From density inequalities to an energy bound: U⁸¹⁺

U⁸¹⁺ (sodium-like uranium) has 11 electrons and a fixed nucleus, with H = Σᵢ(−½∇ᵢ² − 92/rᵢ) + W (continuum, nonrelativistic, atomic units), where W sums 1/rᵢⱼ over 55 pairs. A state with density ρ has kinetic energy T ≥ K∫ρ^(5/3) with K = 2.235 (Lieb–Thirring, with Frank, Hundertmark, Jex and Nam's constant), and ⟨W⟩ ≥ D(ρ) − C∫ρ^(4/3) with C = 1.68 (Lieb–Oxford), where D is the Hartree energy. Use them to bound U⁸¹⁺'s lowest energy E.

Bounds are rounded outwards (lower ones down, upper ones up). Gaps and percentages come from the printed numbers.

The Hartree–Fock determinant [Ne] 3s ²S gives E ≤ −16529. It has T = 16530 against K∫ρ^(5/3) = 12070, and a repulsion 160 below its Hartree energy against the allowance C∫ρ^(4/3) = 336 (ρ spherically averaged). So Lieb–Thirring gives away 4460, or 27% of T, and Lieb–Oxford 176.

Without W, Lieb–Thirring gives E ≥ −1.471 × 92² × 11^(1/3) ≥ −27690, where the exact shells give −92²(2/2 + 8/8 + 1/18) ≥ −17399. To keep W, use D(ρ) ≥ ∫Vρ − D(σ), which drops D(ρ − σ) ≥ 0. Here σ is a sum of Gaussians of charges q and radii a, with the potential V = Σq erf(r/a)/r. Then E ≥ 11μ − D(σ) + ∫min[Kρ^(5/3) − Cρ^(4/3) − (92/r − V + μ)ρ], minimized over ρ at each point. With (q, a) = (0.09, 0.0012), (0.62, 0.0058), (2.4, 0.018), (7.9, 0.047) and μ = −700, E ≥ −26771. That is still 9372 below the bare shells.

Instead, apply Lieb–Thirring only to a share ε of T, just to tame the concave term, and keep the rest exact. As f(ρ) = εKρ^(5/3) − Cρ^(4/3) ≥ −C²ρ/(4εK), that costs about εT + 11C²/(4εK) = 16530ε + 3.47/ε, which suggests ε ≈ 0.014. The full bound is best at ε = 0.014, which leaves 11 electrons in h = −0.493∇² − 92/r + V − C²/(0.056K), a shift of about 22.6. Then (q, a) = (1.4, 0.01), (6.9, 0.044), (2.7, 0.096) gives D(σ) ≤ 1025.0 (the unrounded sum of self-energies near 78.2, 432, 30.3 and cross terms near 242, 44.2, 199) and, per electron, the lower bounds 1s² −4021.8, 2s² −934.7, 2p⁶ −916.6, 3s −413.6, so E ≥ −15826.2 − 1025.0 ≥ −16852.

A better line under f is a tangent to its convex envelope g, taken at the local value of σ: f(ρ) ≥ g(σ) + g′(σ)(ρ − σ). For ε = 0.018, g = f above ρ = (C/(2εK))³ = 9103, where the determinant has about 2.8 electrons. Now h = −0.491∇² − 92/r + V + g′(σ), with (q, a) = (0.21, 0.0053), (1.3, 0.012), (7.4, 0.046), (2.1, 0.11). The tables give its terms at a few radii (adding V's parts as rounded), and then its filled levels beside the unscreened ones.

r | σ | V | g′(σ)
0.01 | 88000 | 21 + 99 + 179 + 21 = 320 | 33.0
0.02 | 20000 | 10 + 64 + 171 + 21 = 266 | −11.4
0.05 | 4420 | 4 + 26 + 130 + 20 = 180 | −17.5
0.1 | 245 | 2 + 13 + 74 + 17 = 106 | −17.5
0.2 | 10.4 | 1.0 + 6.5 + 37.0 + 10.4 = 54.9 | −17.5

subshell | electrons | −92²/(1.964n²) | determinant's orbital energy | level ≥
1s | 2 | −4310 | −4007 | −3995.6
2s | 2 | −1077 | −923 | −930.4
2p | 6 | −1077 | −905 | −914.9
3s | 1 | −479 | −393 | −409.5

With D(σ) ≤ 1019.6 (the unrounded sum of self-energies near 3.32, 56.2, 475, 16.0 and cross terms near 23.5, 37.9, 4.52, 228, 27.8, 147) and ∫[σg′(σ) − g(σ)] ≤ 50.6, E ≥ −15750.9 − 1019.6 − 50.6 ≥ −16822. Other shares, with σ refitted, give:

ε | constant shift: E ≥ | tangent: E ≥ | gain
0.004 | −17305 | −17305 | none
0.009 | −16905 | −16902 | 3
0.04 | −17140 | −16895 | 245
0.07 | −17653 | −17033 | 620

Evaluating each step in the determinant splits the gap (uncertified):

step | constant, ε = 0.014 | tangent, ε = 0.018
Lieb–Oxford | 176.0 | 176.0
Lieb–Thirring on εT | 62.4 | 80.3
replacing f by a line | 81.5 | 33.5
D(ρ − σ) | 0.3 | 0.1
the rest (orbital relaxation, mesh and rounding) | 2.8 | 3.1

The pointwise, constant and tangent bounds miss the determinant by 62%, 2.0% and 1.8% of its energy. In the last, Lieb–Oxford causes 60% of the gap. The bound −16822 closes 66% of the bare shells' gap. Onsager's smearing, which needs no share of T, gives the best bound, E ≥ −16667. The pointwise, constant and tangent bounds took 0.3, 0.5 and 3 seconds, but the constant one started from the σ of Onsager's bound, which took 2.